Quantum bond vibrations in a C₁₈H₁₄²⁻ skeleton with two five-membered rings and one six-membered ring

In a Su–Schrieffer–Heeger model without Coulomb terms, 20 π electrons in all, each of spin ½, move on 18 carbon atoms, bonded along 1–2–3–4–5–6–7–8–9–10–11–12–8, 5–18–9, 10–13–14–15–16–17–13. The one-electron matrix h has −t on each of the 20 bonds, and each t is the coordinate of its own untruncated oscillator, with the potential (t − 1)²/κ and the quantum ω. In units of an unstrained bond's hopping, κ = 0.4 and ω = 0.05. Enclose the ground energy E, counted from the free oscillators' zero-point energy.

Bounds are rounded outwards (lower ones down, upper ones up), and both terms of a bond's energy are rounded so as to lower it. The tables' gaps come from the printed numbers.

At t = 1, det(x + h) = (x² + x − 1)(x¹⁶ − x¹⁵ − 18x¹⁴ + 17x¹³ + 128x¹² − 115x¹¹ − 460x¹⁰ + 397x⁹ + 885x⁸ − 744x⁷ − 882x⁶ + 738x⁵ + 391x⁴ − 341x³ − 43x² + 50x − 4). The occupied Hückel levels are −2.461, −2.098, −1.843, −1.486, −1.269, −0.889, −0.787, −0.618, −0.442, −0.092, which before rounding give −23.969. A Lewis structure that doubles 1–2, 3–4, 5–18, 6–7, 8–9, 10–13, 11–12, 14–15, at t = 1.4, gives E ≤ −8·2.4 = −19.2.

At any geometry the electrons' energy is at least −tr|X| + 2μ, with X = h − μ, and tr|X| ≤ tr(A + XA⁻¹X)/2 for every matrix A > 0. That is quadratic in the t's, so H lies above a set of softened harmonic oscillators. For μ = 0 and a diagonal A, each atom adds −A/2. A bond gains −ct², with c the mean of 1/A on its two atoms, and its ground energy is −c/(1 − κc) + (ω/2)(√(1 − κc) − 1).
A = 1.9, as in McClelland's bound, gives E ≥ −18·0.95 − 20(0.6667 + 0.0028) = −30.49. Better, take A = 1.4 on the one atom with one bond, 1.8 on the twelve atoms with two bonds and 2.2 on the five atoms with three bonds:
one bond of type 1–2: c = 40/63, 1 − κc = 47/63, energy −0.8511 − 0.0035
seven bonds of type 2–2: c = 5/9, 1 − κc = 7/9, energy −0.7143 − 0.003
nine bonds of type 2–3: c = 50/99, 1 − κc = 79/99, energy −0.633 − 0.0027
three bonds of type 3–3: c = 5/11, 1 − κc = 9/11, energy −0.5556 − 0.0024
So E ≥ −(1·1.4 + 12·1.8 + 5·2.2)/2 − 1·0.8546 − 7·0.7173 − 9·0.6357 − 3·0.558 = −30.271.

From above, relaxing the bonds to t = 1 + κp, with p the bond order, moves the levels to −3.01, −2.60, −2.29, −1.88, −1.58, −1.10, −1.00, −0.78, −0.61, −0.15, at an elastic cost of 3.008. From the unrounded levels, that determinant gives E ≤ −26.961, and mixing in states with one phonon and one electron–hole pair gives E ≤ −26.981 (30 ms). The unrounded levels' HOMO–LUMO gap goes from 0.610 to 0.885. The tables give upper minus lower bound relative to the upper bound's gain over Hückel, here 3.012. The choice A = |X|, with μ at the Fermi level, makes the inequality exact at one geometry. At the relaxed one its diagonal is 1.23, 1.72, 1.61, 1.59, 1.97, 1.63, 1.64, 1.95, 1.95, 1.87, 1.65, 1.60, 1.95, 1.63, 1.68, 1.68, 1.63, 1.56. The first two rows are worked above, and each later bound is a separate certificate with a full matrix A.
A | E ≥ | gap
a number | −30.49 | 117%
by number of bonds | −30.271 | 109%
|X| with every t ≈ 1.24 | −27.123 | 4.7%
|X| at the relaxed geometry | −27.049 | 2.3%
optimized (0.1 s) | −27.048 | 2.2%

At the relaxed geometry the comparison potential touches the true one and is convex, so for classical nuclei that geometry is the global minimum (to 10⁻⁶ in energy). The optimized A leaves frequencies of 0.72 to 0.90 times ω. Against the determinant it loses 0.087, 0.61% of that in the potential's minimum and 99.39% in zero-point energy, while the phonon admixture gains 0.020. Uncertified:
bonds | Hückel p | relaxed t | mean t in the lower bound
1–2 | 0.87 | 1.36 | 1.36
2–3 | 0.48 | 1.17 | 1.17
3–4 | 0.79 | 1.33 | 1.33
4–5 | 0.45 | 1.17 | 1.17
5–6 | 0.53 | 1.21 | 1.21
5–18 | 0.64 | 1.27 | 1.26
6–7 | 0.75 | 1.30 | 1.30
7–8 | 0.54 | 1.21 | 1.21
8–9 | 0.47 | 1.19 | 1.19
8–12 | 0.58 | 1.23 | 1.23
9–10 | 0.52 | 1.21 | 1.21
9–18 | 0.59 | 1.23 | 1.23
10–11 | 0.62 | 1.25 | 1.25
10–13 | 0.37 | 1.14 | 1.14
11–12 | 0.65 | 1.26 | 1.26
13–14, 13–17 | 0.60 | 1.24 | 1.24
14–15, 15–16, 16–17 | 0.64 | 1.26 | 1.26

one change | range of relaxed t | E ≥, relaxed A | E ≥, optimized A | E ≤ | gap
ω = 0.03 | as above | −27.014 | −27.014 | −26.973 | 1.4%
ω = 0.3 | as above | −27.483 | −27.464 | −27.071 | 13%
ω = 0.5 | as above | −27.830 | −27.783 | −27.130 | 21%
ω = 1 | as above | −28.698 | −28.540 | −27.246 | 39%
κ = 0.1 | 1.04 to 1.09 | −24.739 | −24.739 | −24.720 | 2.5%
κ = 0.2 | 1.07 to 1.18 | −25.509 | −25.508 | −25.472 | 2.4%
κ = 0.3 | 1.10 to 1.27 | −26.279 | −26.278 | −26.226 | 2.3%
κ = 1.2 | 1.35 to 2.13 | −33.233 | −33.231 | −33.074 | 1.7%
κ = 1.5 | 1.41 to 2.43 | −35.567 | −35.565 | −35.381 | 1.6%